Sharing the kinetic energy among the terms of the potential −0.25/r + 0.5√r + r³ in four dimensions

In the continuum in four dimensions, H = −∇² + V(r) (ħ = 1, mass ½), with V(r) = −0.25/r + 0.5√r + r³. Bound the lowest level E for ℓ = 0, ℓ = 2 and ℓ = 4 by splitting H into three one-term problems. Errors, in brackets, are relative to the kinetic energy.

Bounds are rounded outwards (lower ones down, upper ones up), and the scaled levels ε are rounded down. Errors come from the printed numbers.

Give each term a share x of T = −∇². The lowest level of a sum is at least the sum of the lowest levels, which by scaling are 0.0625ε/x for −0.25/r, 0.5^(4/5) x^(1/5) ε for 0.5√r and x^(3/5) ε for r³. Each ε is the level for coefficients of unit size. It depends on λ, where the centrifugal term is (λ² − ¼)/r². For −1/r, ε = −1/(1 + 2λ)². Validated node counts bound ε from below in the other cases. The best shares make ⟨T⟩ equal in the pieces' own ground states. Next, λ²/r² can have its own shares y, so that a piece's kinetic part is proportional to x(−d²/dr² − 1/(4r²)) + yλ²/r², and its own λ is λ√(y/x). The best y make the pieces agree on ⟨1/r²⟩ too. Moments are uncertified, as is a piece's slack, which is its energy in the true state minus its lowest level. Errors are measured from the middle of the true level's interval.

For ℓ = 0, λ = 1, and the true level has 5.04245 < E < 5.04246, ⟨T⟩ ≈ 2.98 and ⟨1/r²⟩ ≈ 1.45. With ε = −1/9, 2.08626 and 4.78991, equal shares give −0.021 + 0.962 + 2.478, or E ≥ 3.41 (55%), and ⟨T⟩ ≈ 0.0625, 0.577 and 4.46. Shares 0.0482, 0.0427 and 0.9091 give −0.1441 + 0.6377 + 4.5237, or E ≥ 5.017 (0.85%), with ⟨T⟩ ≈ 2.99, 2.99 and 2.99, and ⟨1/r²⟩ ≈ 1.99, 1.65 and 1.43. With both kinds of share:
term | x | y | own λ | ε | level | ⟨1/r²⟩ | share of slack
−0.25/r | 0.017 | 0.0752 | 2.1032 | −0.0368909 | −0.13563 | 1.46 | 64%
0.5√r | 0.032 | 0.0543 | 1.3026 | 2.21958 | 0.64044 | 1.46 | 31%
r³ | 0.951 | 0.8705 | 0.95674 | 4.6714 | 4.53268 | 1.46 | 5%
This sums to E ≥ 5.0374 (0.17%), so y removes 80% of the error. The radial function exp(−½(r/b)²) has ⟨H⟩ ≈ 2/b² − 0.221557/b + 0.566502√b + 3.32335b³. At b = 0.818 that is 2.988983 − 0.270852 + 0.512363 + 1.819014, so E ≤ 5.0496 (0.24%). The radial function exp(−½(r/b)^2.1) has ⟨H⟩ ≈ 2.191347/b² − 0.229933/b + 0.55484√b + 2.883684b³. At b = 0.857 that is 2.98366 − 0.26830 + 0.51364 + 1.81506, so E ≤ 5.0441 (0.055%).

For ℓ = 2, λ = 3, and the true level has 11.131950 < E < 11.131951, ⟨T⟩ ≈ 6.51 and ⟨1/r²⟩ ≈ 0.531. With ε = −1/49, 2.81186 and 10.6924, equal shares give −0.004 + 1.296 + 5.531, or E ≥ 6.82 (66%), and ⟨T⟩ ≈ 0.0115, 0.778 and 9.96. Shares 0.014, 0.0234 and 0.9626 give −0.0911 + 0.7621 + 10.4506, or E ≥ 11.121 (0.17%), with ⟨T⟩ ≈ 6.51, 6.51 and 6.51, and ⟨1/r²⟩ ≈ 0.620, 0.572 and 0.529. With both kinds of share:
term | x | y | own λ | ε | level | ⟨1/r²⟩
−0.25/r | 0.0036 | 0.0171 | 6.5383 | −0.0050466 | −0.087615 | 0.529
0.5√r | 0.014 | 0.0269 | 4.1585 | 3.12782 | 0.764968 | 0.530
r³ | 0.9824 | 0.956 | 2.9594 | 10.5657 | 10.453730 | 0.531
This sums to E ≥ 11.13108 (0.013%), so y removes 92% of the error. The radial function r² exp(−½(r/b)^2.2) has ⟨H⟩ ≈ 5.012251/b² − 0.1535974/b + 0.65414√b + 6.19426b³. At b = 0.877 that is 6.516788 − 0.175140 + 0.612591 + 4.178190, so E ≤ 11.13243 (0.0074%).

For ℓ = 4, λ = 5, and the true level has 17.742743 < E < 17.742744, ⟨T⟩ ≈ 10.4 and ⟨1/r²⟩ ≈ 0.342. With ε = −1/121, 3.33036 and 17.2122, equal shares give −0.002 + 1.54 + 8.90, or E ≥ 10.4 (71%), and ⟨T⟩ ≈ 0.00465, 0.921 and 16.0. Shares 0.00704, 0.0161 and 0.97686 give −0.07337 + 0.83759 + 16.97211, or E ≥ 17.7363 (0.062%), with ⟨T⟩ ≈ 10.4, 10.4 and 10.4, and ⟨1/r²⟩ ≈ 0.379, 0.359 and 0.341. With both kinds of share:
term | x | y | own λ | ε | level | ⟨1/r²⟩
−0.25/r | 0.0017 | 0.00799 | 10.840 | −0.00194417 | −0.071477 | 0.342
0.5√r | 0.0092 | 0.0176 | 6.9156 | 3.73339 | 0.839531 | 0.342
r³ | 0.9891 | 0.97441 | 4.9627 | 17.0863 | 16.974311 | 0.342
This sums to E ≥ 17.74236 (0.0037%), so y removes 94% of the error. The radial function r⁴ exp(−½(r/b)^2.2) has ⟨H⟩ ≈ 7.768373/b² − 0.123313/b + 0.7232934√b + 10.554136b³. At b = 0.863 that is 10.430580 − 0.142889 + 0.671924 + 6.783519, so E ≤ 17.74314 (0.0038%).